Free energy of the spin-½ Heisenberg antiferromagnet in a field on the triangle-centred kagome lattice with two types of bond at T = 4

The infinite triangle-centred kagome lattice has sites A to E in each cell (x,y). With a bare letter meaning cell 0, the bonds of type 1 are the translates of A–B, A–C(−1,0), A–E(0,−1), B–C, B–C(−1,0), B–E, B–E(0,−1), C–E and C–E(1,−1); those of type 2 are the translates of B–D, C–D and D–E. Each site has Pauli matrices σ = (X, Y, Z), and H is the sum of σᵢ·σⱼ over bonds of type 1, (1/2) σᵢ·σⱼ over bonds of type 2 and −2 Zᵢ over sites. Bound f = −T ln tr e^(−H/T) per site.

Bounds are rounded outwards (lower ones down, upper ones up). Gaps and their scale Δ come from the printed numbers, and Δ is rounded up.

Cover the lattice with copies of a tile of N sites. The product of their Gibbs states gives Nf ≤ −T ln tr e^(−H_tile/T) + ⟨cut bonds⟩ (Gibbs–Bogoliubov). For a lower bound, put bonds related by H's symmetries in one class, and divide each coupling in the tile by the share of its class that the tiles keep. H is then the mean of that tiling's symmetric images, and as f is concave in H, Nf is at least the scaled tile's free energy.

The tile 1 = E(0,−1), 2 = C(−1,0), 3 = A, 4 = B, 5 = D has these levels, with Sᶻ = ΣZᵢ/2.
total spin 1/2: (−9 − 2√3)/2 (×2), (−9 + 2√3)/2 (×2), −3/2
total spin 3/2: (3 − 2√15)/2, −3/2 (×2), (3 + 2√15)/2
total spin 5/2: 13/2
These are without the field, which adds −4 Sᶻ.
The trace is e^(2.09) + 2e^(2.06) + 2e^(15/8) + 2e^(1.19) + e^(1.09) + … ≈ 72.167, and the cut bonds add 0.2653, so f ≤ −3.3701. It lacks a class of bond, and so gives no lower bound.

These are the bounds from the tiles found to keep the most squared coupling, with times that leave out that search.
N | bonds kept | f ≥ | f ≤ | time
5 | 7 of 12 | – | −3.3701 | 0.02 s
10 | 16 of 24 | −4.5693 | −3.4122 | 0.2 s

Now order the sites by y, then x, then letter. Give each a shield, a few earlier sites, and let h be its bonds to earlier sites plus its field. By strong subadditivity, f is at least the mean over sites of ⟨h⟩ − T[S(site and shield) − S(shield)]. Each term alone is at least −T ln λmax(R), where R is e^(−h/T) traced over the site.
A has the earlier neighbours C(−1,0), E(0,−1), and R has eigenvalues 2.255, 2.310, 2.900, 3.539. Its shield then grows by E(1,−1), E(−1,0).
B has the earlier neighbours A, C(−1,0), E(0,−1), and R has eigenvalues 2.206 (×2), 2.575, 2.788 (×2), 3.186, 3.847, 4.560. Its shield then grows by E(1,−1).
C has the earlier neighbours B, E(1,−1), and R has eigenvalues 2.255, 2.310, 2.900, 3.539. Its shield then grows by E(2,−1), E(−1,0).
D has the earlier neighbours C, B, and R has eigenvalues 2.127, 2.255, 2.398, 2.681. Its shield then grows by E(−1,0), E(2,−1).
E has the earlier neighbours D, C, B, and R has eigenvalues 2.173, 2.268, 2.376, 2.447, 2.901, 2.944, 3.444, 3.946. Its shield then grows by E(−1,0).
So −(4/5) ln(3.539 × 4.560 × 3.539 × 2.681 × 3.946) gives f ≥ −5.13. The Markov entropy decomposition instead minimizes that mean over density matrices that agree wherever their images under H's symmetries overlap, with shields grown to k sites. Its gap to the best tiling's f ≤ −3.4122 is given relative to Δ = 0.825, the most that the best lower bound lets f lie below −T ln 2.
k | unknown averages | f ≥ | gap/Δ | time
2 | 37 | −3.6149 | 25% | 0.2 s
3 | 114 | −3.6128 | 24% | 0.3 s
4 | 546 | −3.5966 | 22% | 1 s

These are some uncertified averages in the density matrices that attain those bounds.
average | k = 2 | k = 3 | k = 4
⟨XX⟩ on A, B | −0.153 | −0.154 | −0.158
⟨ZZ⟩ on A, B | −0.103 | −0.104 | −0.107
⟨XX⟩ on B, C | −0.201 | −0.202 | −0.196
⟨ZZ⟩ on B, C | −0.179 | −0.181 | −0.174
⟨XX⟩ on B, C(−1,0) | −0.181 | −0.179 | −0.167
⟨ZZ⟩ on B, C(−1,0) | −0.160 | −0.158 | −0.146
⟨XX⟩ on B, D | −0.072 | −0.067 | −0.073
⟨ZZ⟩ on B, D | −0.009 | −0.004 | −0.009
⟨Z⟩ on A | 0.306 | 0.306 | 0.303

With translations as the only lattice symmetry, k = 3 gives −3.6187. For comparison, the high-temperature series −T ln 2 − (197/40)T⁻¹ + (399/40)T⁻² − (14371/960)T⁻³ is no bound. It is set beside the bounds on f here.
T | k = 3 ≥ | tiles ≤ | series
16 | −11.372 | −11.311 | −11.363
8 | −6.050 | −5.936 | −6.034
4 | −3.613 | −3.412 | −3.614
2 | −2.652 | −2.329 | −3.226
1 | −2.360 | −1.931 | −10.613